Spin conditions in density-matrix bounds: FBP, (5e, 5o)

The model geometry is linear, with these bond lengths in Å: B–F 1.28; B–P 1.74. H is the Coulomb Hamiltonian of 5 electrons in the 5 natural orbitals of a ²B₁ CASSCF/cc-pVDZ solution, with 12 inner orbitals (9 a₁, 1 b₁, 2 b₂) kept full. This finite model is defined by its integrals in double precision, and its lower bounds say nothing about the continuum.

Orbitals (C2v labels; main atomic weights; outer means beyond the valence shells):
1 (b₂), 2 (b₁): F 2pπ
3 (b₁): π(B–P); P 3p 77%, B 2p 20%
4 (b₁), 5 (b₂): partly outer F pπ

The determinant Φ with occupations |22100⟩ and unpaired spins up lies at −464.8557 hartree. E is H's lowest doublet eigenvalue, in millihartree (mEh) from there, and −E will be called the correlation energy. How much does each way of imposing the spin tighten the lower bound, and can the bounds order the doublet and the quartet of this H?

Energy bounds are rounded outwards (lower ones down, upper ones up). The gaps and percentages that follow come from the printed numbers.

⟨H⟩ is linear in the one- and two-electron density matrices (the moments), so its minimum under conditions that every state obeys is a lower bound, here certified in interval arithmetic. The minimizing moments are called the optimum. With annihilators a, occupations n = a†a and their total N, ⟨B†B⟩ ≥ 0 for any linear combination B of monomials aa (D), a†a† (Q) or a†a (G). For aaa (T1) or a†aa (T2), the three-electron terms cancel in ⟨B†B + BB†⟩ ≥ 0. T2′ is ⟨B†B + CC†⟩ ≥ 0, where C is of type a†aa and B adds single annihilators to it.

Full CI (39 ²B₁ functions) gives a state Ψ with the leading weights |22100⟩ 0.984, |11111⟩ 0.0070, |20120⟩ 0.0039, |02102⟩ 0.0038, |11201⟩ 0.00037, |20210⟩ 0.00035 and occupations 1.985, 1.984, 1.001, 0.016, 0.015. Ψ proves E ≤ −47.752 and is numerically exact, so a lower bound's gap to that is its own slack. The lowest quartet (⁴B₁, led by |21110⟩ 0.698, |12101⟩ 0.295) is at most 991.310 and the lowest sextet (⁶B₁, led by |11111⟩ 1.00) is at most 2062.6.

With only ⟨X(N − 5)⟩ = 0, for X = 1 or a†a, every spin is admitted. ⟨X(S_z − 1/2)⟩ = 0 admits every S ≥ 1/2. ⟨S²⟩ = 3/4 can also be put on spin-averaged moments. One can also fix ⟨S²⟩ together with any S_z of the doublet. In the top component, S_z = 1/2, which is Ψ's and has 3 ↑ and 2 ↓ electrons, ⟨S₋S₊⟩ = 3/4 − 1/2×3/2 = 0, so ⟨XS₊⟩ = 0 as well.

Lower bounds on E, with gaps over the correlation energy:
imposed | moments | DQG | DQG+T1 | DQG+T1+T2′ | seconds | ⟨S²⟩ at DQG
no spin | 106 | −48.798 (2.2%) | −48.169 (0.87%) | −47.844 (0.19%) | 0.07/0.1/0.3 | 0.74
S², averaged | 106 | −48.770 (2.1%) | −48.163 (0.86%) | −47.844 (0.19%) | 0.07/0.1/0.3 | 0.75
S_z = 1/2 alone | 249 | −48.225 (0.99%) | −48.128 (0.79%) | −47.822 (0.15%) | 0.2/0.3/1.1 | 0.75
S², S_z = 1/2, S₊ | 249 | −48.221 (0.98%) | −48.128 (0.79%) | −47.821 (0.14%) | 0.2/0.3/0.9 | 0.75

The top component closes 54% of the averaged DQG gap.

Even in the top component, the DQG optimum violates T1, for example on orbitals 1, 2 [F 2pπ] and 4, 5 [partly outer F pπ]. Take B₁ = a₄↑a₂↓a₁↓ and B₂ = a₅↓a₁↓a₁↑ (braces are anticommutators).
rounded mean of | Ψ | DQG
{B₁†, B₁} = n₁↓n₂↓n₄↑ + (1−n₁↓)(1−n₂↓)(1−n₄↑) = 1 − n₁↓ − n₂↓ − n₄↑ + n₁↓n₂↓ + n₁↓n₄↑ + n₂↓n₄↑ | 0.00294 | 0.00283
{B₂†, B₂} = n₁↑n₁↓n₅↓ + (1−n₁↑)(1−n₁↓)(1−n₅↓) | 0.00011 | −0.00001
{B₁†, B₂} = −[n₁↓ + (1−n₁↓)]a†₂↓a†₄↑a₅↓a₁↑ = −a†₂↓a†₄↑a₅↓a₁↑ | 0.00056 | 0.00039
The last column's −0.00001 for B₂ is already impossible, and the cross term makes it worse. For B = B₁ − 5B₂, ⟨B†B + BB†⟩ = 0.00283 − 25×0.00001 − 10×0.00039 = −0.00132, against 0.00009 in Ψ. Alone, this 2×2 block gives E ≥ −48.219, closing 0.4% of the gap.

There too, the DQG optimum violates T2, for example on orbitals 1, 2 [F 2pπ] and 4, 5 [partly outer F pπ]. Take B₁ = a†₁↑a₄↓a₁↓ and B₂ = a†₂↑a₅↓a₁↓.
rounded mean of | Ψ | DQG
{B₁†, B₁} = (1−n₁↑)n₁↓n₄↓ + n₁↑(1−n₁↓)(1−n₄↓) = n₁↑ − n₁↑n₁↓ − n₁↑n₄↓ + n₁↓n₄↓ | 0.00442 | 0.00469
{B₂†, B₂} = n₁↓(1−n₂↑)n₅↓ + (1−n₁↓)n₂↑(1−n₅↓) | 0.00011 | 0.00000
{B₁†, B₂} = −[n₁↓ + (1−n₁↓)]a†₂↑a†₄↓a₅↓a₁↑ = −a†₂↑a†₄↓a₅↓a₁↑ | −0.00066 | −0.00048
In the last column B₂ has a mean square of about zero, which by Cauchy–Schwarz leaves no room for such a cross term. For B = B₁ + 6B₂, ⟨B†B + BB†⟩ = 0.00469 + 36×0.00000 − 12×0.00048 = −0.00107, against 0.00046 in Ψ. Alone, this 2×2 block gains next to nothing.

With averaged moments, the DQG optimum violates T1, for example on orbitals 3 [π(B–P)] and 4 [partly outer F pπ]. For B = a₄↑a₃↓a₃↑, {B†, B} = n₃↑n₃↓n₄↑ + (1−n₃↑)(1−n₃↓)(1−n₄↑) = 1 − n₃↑ − n₃↓ − n₄↑ + n₃↑n₃↓ + n₃↑n₄↑ + n₃↓n₄↑ has the mean 0.0003 in the averaged Ψ, but −0.0014 in that optimum.

The quartet is bounded with averaged moments and ⟨S²⟩ = 15/4. With the top component's bounds and the two trial energies, that encloses its height above the doublet.
conditions | quartet ≥ | at least | at most
DQG | 735 | 735 − (−47.752) = 782.752 | 991.310 − (−48.221) = 1039.531
DQG+T1 | 743 | 743 − (−47.752) = 790.752 | 991.310 − (−48.128) = 1039.438
DQG+T1+T2′ | 743 | 743 − (−47.752) = 790.752 | 991.310 − (−47.821) = 1039.131
DQG proves that the doublet is the lower of the two in these orbitals, and the last rung pins the splitting to a width of 248.379, or 24% of the trial energies' difference.